He⁺ in a magic-angle cone with a Robin wall: local-energy bounds

In atomic units, H = −½∇² − 2/r acts in the 3D continuum region r < 1.5, cos θ > 1/√3, with ∂ψ/∂r = −0.25ψ at r = 1.5 and ψ = 0 on the cone. Bound E, the second level with the angular factor 3cos²θ − 1, from both sides. Levels are counted within that sector.

Bounds are rounded outwards (lower ones down, upper ones up). Gaps come from the printed numbers.

The angular factor is an eigenfunction of the angular Laplacian with eigenvalue −6. Put r = 1.5x and write the radial function as r² f(x). On 0 < x < 1,
  Hf = [−2x f″ − 12f′ − 12f]/(9x).
The boundary condition is f′(1) = −(19/8)f(1). Any such f with one simple node and a bounded local energy e = Hf/f is the second eigenfunction of H − e, with eigenvalue 0, so E lies between the extremes of e. The node is put at x = 7/9. For e to stay finite, f needs f′(0) = −f(0) (the cusp) and f″(7/9) = −(54/7)f′(7/9).

The simplest choice is f = 9359 − 9359x − 28015x² + 45039x³ − 17280x⁴ = (7 − 9x)(1337 + 382x − 3511x² + 1920x³). Then e = (128104 − 96108x − 23040x²)/(12033 + 3438x − 31599x² + 17280x³), which is least at x = 1 and greatest near x = 0.86, so 2239/288 ≤ E ≤ 10.89.

Degree 6 allows:
  f = (7 − 9x)(336 + 96x − 789x² + 15x³ + 653x⁴ − 279x⁵) = 2352 − 2352x − 6387x² + 7206x³ + 4436x⁴ − 7830x⁵ + 2511x⁶,
  f′ = −2352 − 12774x + 21618x² + 17744x³ − 39150x⁴ + 15066x⁵,
  f″ = −12774 + 43236x + 53232x² − 156600x³ + 75330x⁴,
  9x·Hf = 207060x − 269244x² − 405864x³ + 729768x⁴ − 237492x⁵ − 30132x⁶,
  e = (9860 − 144x − 19512x² + 9664x³ + 1116x⁴)/(1008 + 288x − 2367x² + 45x³ + 1959x⁴ − 837x⁵).
Expand both polynomials in x^j(1 − x)^(5 − j):
j | numerator | denominator | ratio
0 | 9860 | 1008 | 9.78
1 | 49156 | 5328 | 9.23
2 | 78512 | 8865 | 8.86
3 | 48864 | 4752 | 10.28
4 | 10632 | 1140 | 9.33
5 | 984 | 96 | 10.25
The denominators are positive, so f has no other zero and e is a weighted mean of the ratios. Rows 2 and 3, rounded outwards, prove 8.85 ≤ E ≤ 10.29. Subdivision sharpens that to 9.28 ≤ E ≤ 10.25, with e least near x = 0.36.

The next level in the sector is Δ ≈ 12.8 higher. Polynomials that share a numerical solution's node, near x = 0.7731, are fitted to flatten e about its energy. Checked exactly, they give:
degree | lower | upper | gap/Δ | seconds
6 | 9.40 | 9.66 | 0.020 | 0.01
8 | 9.494 | 9.506 | 9.4e-4 | 0.02
10 | 9.50062 | 9.50093 | 2.4e-5 | 0.03
12 | 9.5007787 | 9.5007838 | 4.0e-7 | 0.04

At E ≈ 9.501 the eigenfunction's series begins 1 − x − 2.63x² + 2.44x³ + 2.71x⁴ − 2.41x⁵, and f/2352 begins 1 − x − 2.72x² + 3.06x³ + 1.89x⁴ − 3.33x⁵. The printed f of degree 6 has ⟨r⟩ ≈ 0.8970, against 0.8991 for the eigenfunction (both uncertified). Its bounds are 0.076 Δ apart, while its mean energy is only 1.0e-4 Δ below E (from unrounded values). With the node held at 7/9, the fit of degree 12 gives only 9.32 ≤ E ≤ 10.07, a gap of 0.059 Δ.

Local-energy bounds on the same level as the outer wall moves:
outer wall's r | lower | upper
1.05 | 20.815 | 20.816
1.35 | 12.017 | 12.018
1.5 | 9.500 | 9.501
1.95 | 5.204 | 5.205